Low levels of a cored logarithmic potential in two dimensions, bounded by tangent power laws

In the continuum in two dimensions, H = −∇² + V(r) (ħ = 1, mass ½), with V(r) = 0.5 ln(1 + r²). A level (n,ℓ) has n radial nodes and angular momentum ℓ. Bound (0,0), (0,1), (1,0), (1,1), (0,3), (2,0), (1,2), (0,4) and (1,3), with errors relative to each level's kinetic energy.

Bounds are rounded outwards (lower ones down, upper ones up). Errors and gaps come from the printed numbers.

Here V′ = r/(1 + r²) is positive, and V″ = −(1 + r)(r − 1)/(1 + r²)². If V is a convex function of h(r), each tangent c + a h lies below V and bounds every level from below, by min–max. Concavity gives upper bounds. Any contact radius t is valid. The tables round the best t, and give the tangent's a and c, the level in the potential a h, and the bound that results. Errors are measured from the middle of the node count's intervals, in the last table.

For h = −1/r, rV″ + 2V′ = r(3 + r²)/(1 + r²)² is positive, so V is convex in h. Then a = t³/(1 + t²) and c = 0.5 ln(1 + t²) + t²/(1 + t²). The Coulomb levels give E ≥ c − 0.25a²/N², with N = n + ℓ + 0.5. This is best where t³V′ = t⁴/(1 + t²) equals 2N².
level | N | t | a | c | level of a h | lower | error
(0,0) | 0.5 | 1 | 0.5000 | 0.8466 | −0.2500 | 0.596 | 99.8%
(0,1) | 1.5 | 2.3 | 1.9343 | 1.7605 | −0.4157 | 1.344 | 34%
(1,0) | 1.5 | 2.3 | 1.9343 | 1.7605 | −0.4157 | 1.344 | 100%
(1,1) | 2.5 | 3.7 | 3.4481 | 2.2755 | −0.4756 | 1.799 | 57%
(0,3) | 3.5 | 5 | 4.8077 | 2.5906 | −0.4717 | 2.118 | 13%
(2,0) | 2.5 | 3.7 | 3.4481 | 2.2755 | −0.4756 | 1.799 | 96%
(1,2) | 3.5 | 5 | 4.8077 | 2.5906 | −0.4717 | 2.118 | 39%
(0,4) | 4.5 | 6.4 | 6.2475 | 2.8445 | −0.4819 | 2.362 | 9.7%
(1,3) | 4.5 | 6.4 | 6.2475 | 2.8445 | −0.4819 | 2.362 | 29%

For h = r², rV″ − V′ = −2r³/(1 + r²)² is negative, so V is concave in h. Then a = 0.5/(1 + t²) and c = 0.5(ln(1 + t²) − t²/(1 + t²)). The oscillator gives E ≤ c + M√a, with M = 4n + 2ℓ + 2. This is best where t³V′ = t⁴/(1 + t²) equals 0.5M².
level | M | t | a | c | level of a h | upper | error
(0,0) | 2 | 1.65 | 0.13432 | 0.2915 | 0.7330 | 1.025 | 39%
(0,1) | 4 | 3 | 0.05000 | 0.7013 | 0.8944 | 1.596 | 26%
(1,0) | 6 | 4.4 | 0.02456 | 1.0313 | 0.9403 | 1.972 | 45%
(1,1) | 8 | 5.7 | 0.01493 | 1.2706 | 0.9775 | 2.249 | 41%
(0,3) | 8 | 5.7 | 0.01493 | 1.2706 | 0.9775 | 2.249 | 15%
(2,0) | 10 | 7.1 | 0.009726 | 1.4796 | 0.9862 | 2.466 | 49%
(1,2) | 10 | 7.1 | 0.009726 | 1.4796 | 0.9862 | 2.466 | 34%
(0,4) | 10 | 7.1 | 0.009726 | 1.4796 | 0.9862 | 2.466 | 12%
(1,3) | 12 | 8.5 | 0.006826 | 1.6538 | 0.9914 | 2.646 | 29%

For h = ln r, rV″ + V′ = 2r/(1 + r²)² is positive, so V is convex in h. Then a = t²/(1 + t²) and c = 0.5 ln(1 + t²) − t² ln(t)/(1 + t²). By scaling, E ≥ c + a[ε − ½ ln a], where ε is a node-count bound for −∇² + ln r.
level | ε | t | a | c | level of a h | lower | error
(0,0) | 0.5265 | 1.3 | 0.6283 | 0.3299 | 0.4768 | 0.806 | 32%
(0,1) | 1.3861 | 2.6 | 0.87113 | 0.1921 | 1.2676 | 1.459 | 6.4%
(1,0) | 1.6612 | 3.3 | 0.91590 | 0.1443 | 1.5617 | 1.706 | 16%
(1,1) | 2.0094 | 4.6 | 0.95487 | 0.0920 | 1.9408 | 2.032 | 6.2%
(0,3) | 2.1578 | 5.3 | 0.965624 | 0.07482 | 2.10051 | 2.1753 | 0.78%
(2,0) | 2.1771 | 5.4 | 0.966844 | 0.07277 | 2.12122 | 2.193 | 11%
(1,2) | 2.2758 | 6 | 0.97297 | 0.0621 | 2.2276 | 2.289 | 2.7%
(0,4) | 2.3962 | 6.7 | 0.978209 | 0.05247 | 2.35476 | 2.4072 | 0.39%
(1,3) | 2.4881 | 7.4 | 0.982066 | 0.04494 | 2.45236 | 2.4973 | 1.2%

A validated node count gives the true levels. They are shown with the gap between the best bounds above, the uncertified kinetic energy and mean radius, and the local power 1 + rV″/V′ there:
level | E between | envelope gap | ⟨T⟩ | ⟨r⟩ | power
(0,0) | 0.9033 and 0.9034 | 71% | 0.308 | 1.59 | 0.57
(0,1) | 1.4859 and 1.4860 | 32% | 0.422 | 2.89 | 0.21
(1,0) | 1.7769 and 1.7770 | 62% | 0.432 | 4.08 | 0.11
(1,1) | 2.0603 and 2.0604 | 47% | 0.460 | 5.38 | 0.07
(0,3) | 2.17903 and 2.17904 | 15% | 0.480 | 5.61 | 0.06
(2,0) | 2.2417 and 2.2418 | 59% | 0.462 | 6.58 | 0.05
(1,2) | 2.3016 and 2.3017 | 37% | 0.477 | 6.72 | 0.04
(0,4) | 2.40911 and 2.40912 | 12% | 0.488 | 6.99 | 0.04
(1,3) | 2.50313 and 2.50314 | 31% | 0.486 | 8.10 | 0.03

Of the eight steps between these levels in order of energy, the envelopes prove (0,0) < (0,1), (0,1) < (1,0), (1,0) < (1,1) and (0,4) < (1,3).